Ising model on the stacked honeycomb lattice, with J₁, J₂, J₃, J₄ and J₅

The infinite stacked honeycomb lattice consists of the integer points (x, y, z) with x − y not divisible by 3, with metric R² = x² + xy + y² + 2z². Each site has a spin σ = ±1, and H = Σ J σᵢσⱼ, counting each pair once, with couplings labelled by symmetry class.

class | R² | example | pairs per site
1 | 1 | (1,0,0) to (0,1,0) | 3/2
2 | 2 | (1,0,0) to (1,0,1) | 1
3 | 3 | (0,1,0) to (1,0,1), Δz = ±1 | 3
4 | 4 | (−1,0,0) to (1,0,0) | 3/2
5 | 5 | (0,1,0) to (2,0,1) | 6

Bound the ground-state energy per site, E₀, for (J₁, J₂, J₃, J₄, J₅) = (12, 3, −3, −4, −4), (20, −15, 16, 3, 9), (3, −2, 1, −1, 1) and (5, 1, −1, 1, −1).

With spatial averages C = ⟨σᵢσⱼ⟩, the energy per site is E = (3/2)J₁C₁ + J₂C₂ + 3J₃C₃ + (3/2)J₄C₄ + 6J₅C₅. An inequality that holds in every state of a small cluster can be averaged over all the cluster's symmetry images. That makes it a linear constraint on these moments in any configuration, periodic or not. Below, a, b, c, … are the values on a cluster's sites, in order, and brackets give the classes of their pairs. Each step adds a constraint that the last optimum violates, and minimizes E again. The steps were picked from a wider search, with the final certificate known.

For (12, 3, −3, −4, −4), E = 18C₁ + 3C₂ − 9C₃ − 6C₄ − 24C₅. Term by term, E ≥ −60 at the moments (C₁, C₂, C₃, C₄, C₅) = (−1, −1, 1, 1, 1).
On the triangle a (1,0,0), b (0,1,0), c (2,0,1) [ab in class 1; ac in 3; bc in 5], ⟨(a+b−c)²⟩ = 3 + 2C₁ − 2C₃ − 2C₅ ≥ 1, as the sum is odd, so L₁ = 1 + C₁ − C₃ − C₅ ≥ 0. It was −2 at the last optimum; now linear programming gives E ≥ −42 at (−1, −1, −1, 1, 1).
On the triangle a (−1,0,0), b (1,0,0), c (0,1,1) [bc in 3; ab in 4; ac in 5], (b+c−a)² ≥ 1 gives L₂ = 1 + C₃ − C₄ − C₅ ≥ 0. It was −2; now E ≥ −30 at (−1, −1, −1, −1, 1).
On (1,0,0), (0,1,0), (1,0,1) [ab in 1; ac in 2; bc in 3], (a+b+c)² ≥ 1 gives L₃ = 1 + C₁ + C₂ + C₃ ≥ 0. It was −2; now E ≥ −27 at (0, −1, 0, 0, 1).
On the tetrahedron a (1,0,0), b (0,2,1), c (−1,1,0), d (1,0,1) [da in 2; ab, bc, cd in 5], one of a = b, b = c, c = d, d ≠ a must fail. Their failure rates obey 3(1 − C₅)/2 + (1 + C₂)/2 ≥ 1, or L₄ = 2 + C₂ − 3C₅ ≥ 0. It was −2; now E ≥ −26 at (−1/3, −1, 1/3, 1, 1/3).
The certificate is E + 26 = (33/2)L₁ + 6L₂ + (3/2)L₃ + (1/2)L₄ + (1 + C₂), in which no term is negative. From above, a search of periodic cells suggests σ = −1 only where x + y + z ≡ 0 mod 2 (4-site cell). Per cell 4 of 6, 4 of 4, 4 of 12, 0 of 6 and 8 of 24 pairs are antiparallel, which matches the optimum, so E₀ = −26.
Relative to the ordering energy (a uniformly random configuration’s energy minus this one’s), 26, the gap went 131%, 62%, 15%, 3.8%, 0, and dropping one constraint reopens it to 108% (L₁), 38% (L₂), 7.7% (L₃) or 3.8% (L₄). For general couplings the multipliers are (3J₁ − 6J₃ − 3J₄)/4 on L₁, −3J₄/2 on L₂, (3J₁ + 6J₃ + 3J₄)/4 on L₃, (2J₃ + 3J₄ − J₁ − 8J₅)/4 on L₄ and (2J₂ + 4J₅ − J₁ − 4J₃ − 3J₄)/2 on (1 + C₂). Varying J₂ alone, the proof holds for J₂ ≥ 2. Below 2 the structure is beaten by σ = −1 only where x − y ≡ 2 mod 3 (2-site cell), with moments (−1, 1, −1, −1, 1).

For (20, −15, 16, 3, 9), E = 30C₁ − 15C₂ + 48C₃ + (9/2)C₄ + 54C₅. With L₁ to L₄, E ≥ −303/2 at (−1, 1, −1, −1, −1).
On the sites of L₁, (a+b+c)² ≥ 1 gives L₅ = 1 + C₁ + C₃ + C₅ ≥ 0. It was −2; now E ≥ −183/2 at (1, 1, −1, −1, −1).
On the sites of L₃, (b+c−a)² ≥ 1 gives L₆ = 1 − C₁ − C₂ + C₃ ≥ 0. It was −2; now E ≥ −147/2 at (0, 1, 0, −1, −1).
On the sites of L₂, (a+b+c)² ≥ 1 gives L₇ = 1 + C₃ + C₄ + C₅ ≥ 0. It was −1; now E ≥ −69 at (0, 1, 0, 0, −1).
On the tetrahedron a (1,0,1), b (1,0,0), c (0,2,1), d (−1,1,0) [ab in 2; bc, cd, da in 5], one of a = b, b ≠ c, c ≠ d, d ≠ a must fail. Their failure rates obey (1 − C₂)/2 + 3(1 + C₅)/2 ≥ 1, or L₈ = 2 − C₂ + 3C₅ ≥ 0. It was −2; now E ≥ −121/2 at (−1/3, 1, −1/3, −1/3, −1/3).
On a (1,0,0), b (2,0,0), c (0,1,0), d (2,1,0), e (0,2,0), f (1,0,1) [ab, ac, bd, ce in 1; af in 2; bf, cf in 3; ad, ae, bc, de in a further class 3′, with R² = 3; be, cd in 4; df, ef in 5], ⟨(b+c+d+e+2f−a)²⟩ = 9 − 4C₂ + 8C₃ + 4C₄ + 8C₅ ≥ 1, so L₉ = 2 − C₂ + 2C₃ + C₄ + 2C₅ ≥ 0. It was −2/3; now E ≥ −115/2 at (−1/3, 1, −1/3, 1/3, −1/3).
The certificate is E + 115/2 = (69/2)L₅ + (9/2)L₆ + (7/2)L₈ + (9/2)L₉ + (5/2)(1 − C₂). Take σ = −1 only where 4x − y ≡ 1, 2, 4, 11 mod 12 (8-site cell). Per cell 8 of 12, 0 of 8, 16 of 24, 4 of 12 and 32 of 48 pairs are antiparallel, which matches the optimum, so E₀ = −115/2.
Relative to the ordering energy, 115/2, the gap went 163%, 59%, 28%, 20%, 5.2%, 0, and dropping one constraint reopens it to 58% (L₅), 3.5% (L₆), 12% (L₈) or 5.2% (L₉). As C₁ = −1/3 + (1/2)L₅ − (1/2)L₆ − (1/6)L₈ + (2/3)(1 − C₂), any configuration within ε of E₀ has −1/3 − (1/9)ε ≤ C₁ ≤ −1/3 + (4/15)ε.

For (3, −2, 1, −1, 1), E = (9/2)C₁ − 2C₂ + 3C₃ − (3/2)C₄ + 6C₅. With L₁ to L₉, E ≥ −9 at (−1, 1, 1/3, 1, −1/3).
On the sites of L₂, (a−b+c)² ≥ 1 gives L₁₀ = 1 − C₃ − C₄ + C₅ ≥ 0. It was −2/3; now E ≥ −8 at (−1, 1, 0, 1, 0).
The certificate is E + 8 = (9/2)L₅ + (3/2)L₁₀ + 2(1 − C₂). Take σ = −1 only where x + y ≡ 0 mod 2 (4-site cell). Per cell 4 of 6, 0 of 4, 8 of 12, 0 of 6 and 16 of 24 pairs are antiparallel, and the moments are (−1/3, 1, −1/3, 1, −1/3), so E₀ = −8.
Relative to the ordering energy, 8, the gap went 13%, 0, and dropping one constraint reopens it to 45% (L₅) or 13% (L₁₀). The simpler choice of σ = −1 only where x − y ≡ 2 mod 3 (2-site cell) has moments (−1, 1, −1, −1, 1), so the certificate's nonzero term is L₁₀ = 4, and it lies (3/2)·4 = 6 above the lower bound.

For (5, 1, −1, 1, −1), E = (15/2)C₁ + C₂ − 3C₃ + (3/2)C₄ − 6C₅. With L₁ to L₁₀, E ≥ −11 at (−1, 1, −1, −1, 1).
The certificate is E + 11 = 4L₁ + L₃ + (5/2)(1 + C₁) + (3/2)(1 + C₄) + 2(1 − C₅). Take σ = −1 only where x − y ≡ 2 mod 3 (2-site cell). Per cell 3 of 3, 0 of 2, 6 of 6, 3 of 3 and 0 of 12 pairs are antiparallel, which matches the optimum, so E₀ = −11.
Relative to the ordering energy, 11, dropping one constraint reopens the gap to 55% (L₁). Dropping just L₃ costs nothing. For general couplings the multipliers are J₂ − 3J₃ on L₁, J₂ on L₃, (3J₁ − 4J₂ + 6J₃)/2 on (1 + C₁), 3J₄/2 on (1 + C₄) and 3J₃ − J₂ − 6J₅ on (1 − C₅). Varying J₄ alone, the proof holds for J₄ ≥ 0.

The searches whose results were kept took 1 s.